Twelve pairs in 24 evenly spaced levels, with constant pairing

A grain has 24 twofold levels at ε₁, …, ε₂₄ = 0, 1, …, 23. With b_i† creating a pair in level i and n_i = b_i†b_i = 0 or 1, H = Σ 2ε_i n_i − Σ G_ij b_i†b_j, where G_ij = 0.2 for all i and j. Bound the lowest energy E of 24 electrons that are all paired (2,704,156 states).

Bounds are rounded outwards (lower ones down, upper ones up). Gaps come from the printed numbers.

The best single filling of twelve levels gives E ≤ 132 − 2.4 = 129.6. Second-order perturbation theory lowers that by 0.2²/2 + 0.2²/4 + 0.2²/4 + 0.2²/6 + … (144 terms) ≈ 0.323, to 129.277, which the bounds below show to be over E. ⟨H⟩ is linear in the positive matrix P_ij = ⟨b_i†b_j⟩ of trace 12, and a single pair's energies are ≥ −0.31, 1.73, 3.75, 5.76, …, so E ≥ 12·(−0.31) = −3.72. Yang's cap of 12·13/24 = 13/2 on P's eigenvalues gives E ≥ (13/2)·(−0.31) + (11/2)·1.73 ≥ 7.50.

Projected BCS gives E ≤ 129.160, a gain of 0.44 on the single filling, and gaps are shares of that. Minimizing ⟨H⟩ under more and more conditions that every state obeys (⪰ 0 marks a Gram matrix) gives lower bounds:
(1) P ⪰ 0, ⟨n_i⟩ ≤ 1 and Σ⟨n_i⟩ = 12 (300 moments, 70 ms): E ≥ 96.796, gap 7355%. This optimum has |P(1,2)| = 1.00, above √((1 − ⟨n₁⟩)(1 − ⟨n₂⟩)) = √((1 − 1.00)(1 − 1.00)), which (2) forbids.
(2) Holes, ⟨b_i b_j†⟩ ⪰ 0 (300 moments, 90 ms): E ≥ 129.117, gap 9.8%.
(3) Positive density matrices for all 276 sets of two levels (576 moments, 0.5 s): E ≥ 129.117, no gain to these digits.
(4) ⟨n_i n_j⟩ ⪰ 0 and Σ_j ⟨n_i n_j⟩ = 12⟨n_i⟩ (576 moments, 0.7 s): E ≥ 129.117, no gain to these digits.
(5) The 48 matrices ⟨m b_i†b_j + (1 − m) b_j b_i†⟩ ⪰ 0, with m = n_k or 1 − n_k and i, j ≠ k (576 moments, 2 s): E ≥ 129.117, no gain to these digits.
At (5), dropping (2) gives 129.102, (3) gives 129.117 and (4) gives 129.117.

Some of the moments at some of these optima (uncertified), beside the trial states':
optimum | (1) | (2) | (4) | projected BCS
⟨n₁⟩ | 1.00 | 1.00 | 1.00 | 1.00
⟨n₉⟩ | 1.00 | 0.99 | 0.99 | 1.00
⟨n₁₀⟩ | 1.00 | 0.99 | 0.99 | 0.99
⟨n₁₁⟩ | 1.00 | 0.98 | 0.98 | 0.99
⟨n₁₂⟩ | 0.41 | 0.95 | 0.95 | 0.98
⟨n₁₃⟩ | 0.19 | 0.05 | 0.05 | 0.02
⟨n₁₄⟩ | 0.11 | 0.02 | 0.02 | 0.01
⟨n₁₅⟩ | 0.07 | 0.01 | 0.01 | 0.01
⟨n₁₆⟩ | 0.05 | 0.01 | 0.01 | 0.005
⟨n₂₄⟩ | 0.01 | 0.0009 | 0.0009 | 0.0008
P(12,1) | 0.64 | 0.01 | 0.01 | 0.004
P(12,11) | 0.64 | 0.03 | 0.03 | 0.02
P(12,13) | 0.28 | 0.17 | 0.17 | 0.09
P(12,14) | 0.21 | 0.09 | 0.09 | 0.07
P(12,24) | 0.06 | 0.01 | 0.01 | 0.02
P's top eigenvalue | 12.00 | 1.13 | 1.13 | 1.10

So E is 129.117 to 129.160, with the lower bound from step (2), whose own certificate isn't printed. Other sectors are bounded by separate runs of step (5) and of the trial states. With levels 12 and 13 blocked by single electrons (energy 11 + 12) and eleven pairs in the rest, the total is 130.523 to 130.530. Breaking that pair changes the energy by 1.363 to 1.413, against 1 without interaction. With levels 11 and 13 blocked by single electrons (energy 10 + 12) and eleven pairs in the rest, the total is 131.506 to 131.517. Breaking that pair changes the energy by 2.346 to 2.400, against 2 without interaction.